A bulk donor with Weyl spin–orbit coupling, in a Zeeman field

In effective atomic units, H = ½p² + 0.6σ·p − σ_z − 1/r, with Pauli matrices σ. Enclose E, the lowest level with J_z = L_z + σ_z/2 = 3/2, in the 3D continuum.

Bounds are rounded outwards (lower ones down, upper ones up). Gaps and percentages come from the printed numbers.

Without the attraction, H₀ has the lowest band ½p² − √((0.6p_x)² + (0.6p_y)² + (0.6p_z − 1)²). At its minimum the spin lies along the field, and the energy is E₀ = −0.6²/2 − 1 = −1.18.

Absorbing the coupling into a matrix gauge field costs at most (0.36 + 0.36 + 0.36)/2, so the diamagnetic inequality gives E ≥ −0.5 − 0.54 − 1 = −2.04. Giving 0.225p² to the attraction puts its lowest level in this sector, n = 2, at −0.125/0.45. Then the band of H₀ − 0.225p² starts at −0.6²/1.1 − 1 = −73/55. Together, E ≥ −1.6051. From above, the trial function r e^(−λr) with nℓ, m, spin = 2p, 1, ↑ has ⟨H⟩ = 0.5λ² − 0.5λ − 1, and λ = 0.5 gives E ≤ −1.125.

To prove E ≥ ε, show that H − ε has no negative eigenvalue. For a share t of the kinetic energy, write H − ε = [t(p² + λ²)/2 − 1/r] + W. The bracket is diagonal in the Sturmians, which are Coulomb functions with the common exponent λ and ⟨1/r⟩ = 1, here times i^ℓ. Its entries are tλn − 1, with n = radial nodes + ℓ + 1, so only the first few are negative. If W ≥ 0, then W ≥ WP(PWP)⁻¹PW for any projector P (Aronszajn), and with P on a few Sturmians that leaves a finite matrix. For one function φ, with w = ⟨s, Wφ⟩ on each Sturmian s, the determinant changes sign, so that one negative eigenvalue is lifted, if ⟨φ, Wφ⟩ + Σw²/(tλn − 1) < 0. Sturmians left out of a table have w = 0.

Take t = 0.42, λ = 1 and ε = −1.53. Then the band of H₀ − 0.21p² starts at −0.6²/1.16 − 1 = −38/29. That is at least ε + tλ²/2 = −1.32, so W ≥ 0. For the single Sturmian φ with nℓ, m, spin = 2p, 1, ↑,
  Wφ = [1.16/r + 1.03 + 0.6σ·p − σ_z]φ.
The table has each operator's element between s and φ at λ = 1. By scaling, w is their sum with the weights 1.03, 0.6 and −1, plus 1.16 for s = φ.
s (nℓ, m, spin) | overlap | σ·p | σ_z | w | tλn − 1 | w²/(tλn − 1)
2p, 1, ↑ | 2 | 0 | 2 | 1.220 | −0.16 | −9.303
3p, 1, ↑ | −1 | 0 | −1 | −0.03000 | 0.26 | 0.0035
3d, 2, ↓ | 0 | −2 | 0 | −1.200 | 0.26 | 5.538
3d, 1, ↑ | 0 | 1 | 0 | 0.6000 | 0.26 | 1.385
The last column and ⟨φ, Wφ⟩ = 1.220 add up to −1.2 < 0. That lifts the bracket's only negative entry, so E ≥ −1.53.

Now P takes all Sturmians with n ≤ N. The upper bound is Rayleigh–Ritz's in the same shells, with its own λ, and both are checked in interval arithmetic.
N | functions | λ | t | lower | upper | gap/binding | seconds, given λ
2 | 1 | 1 | 0.42 | −1.53 | −1.12 | 2.6 | 0.009
3 | 4 | 1.1 | 0.29 | −1.433 | −1.267 | 1.1 | 0.009
4 | 9 | 1.1 | 0.24 | −1.383 | −1.314 | 0.44 | 0.009
6 | 25 | 0.8 | 0.28 | −1.3412 | −1.3344 | 0.043 | 0.01
8 | 49 | 0.8 | 0.27 | −1.33666 | −1.33626 | 0.0026 | 0.01
11 | 100 | 0.8 | 0.27 | −1.3364039 | −1.3363997 | 2.7e-5 | 0.02
15 | 196 | 0.8 | 0.27 | −1.3364015623 | −1.3364015543 | 5.1e-8 | 0.04
The binding energy obeys 0.1564015543 ≤ E₀ − E ≤ 0.1564015623, and relative gaps use its lower end. The earlier lower bounds fall short of the best upper one by 450% (diamagnetic inequality), 172% (shared kinetic energy) and 124% (one-function projection).

Perturbation theory from −1/8 adds −1 at first order, and −0.9 (ℓ = 2) at second order. Its total, −2.025, is below the best lower bound by 440% of the binding energy.

Keeping only the lowest angular momenta, at N = 11 and the same λ, with t searched afresh:
max ℓ | its weight in ψ at N = 15 (uncertified) | lower | upper
1 | 0.3570 | −1.54 | −1.12
2 | 0.3730 | −1.429 | −1.274
3 | 0.1830 | −1.375 | −1.318
4 | 0.0634 | −1.351 | −1.3314
5 | 0.0179 | −1.3397 | −1.3351

The best Ritz function's moments (uncertified), with the first trial's in brackets, are ⟨1/r⟩ ≈ 0.308 (0.250), ⟨r⟩ ≈ 4.04 (5.00), ⟨σ·p⟩ ≈ −0.699 (0) and ⟨σ_z⟩ ≈ 0.973 (1.00).

Varying a factor on the coupling:
factor | E₀ | binding at least | at most
0.3 | −1.016 | 0.12799 | 0.12800
0.7 | −1.088 | 0.14088 | 0.14089
1 | −1.18 | 0.15640 | 0.15641
1.4 | −1.3528 | 0.18341 | 0.18342

The sector's lowest level of H + gσ_z is concave in g, and its slope is the mean ⟨σ_z⟩. So the chords between lower bounds at ±g and E ≤ −1.3364015543 enclose that mean.
g | lower at g | lower at −g | mean ≥ | ≤
0.3 | −1.0472870362 | −1.6299406285 | 0.963 | 0.979
0.03 | −1.3072343214 | −1.3656102856 | 0.9722 | 0.9737
0.003 | −1.3334829195 | −1.3393206197 | 0.97287 | 0.97303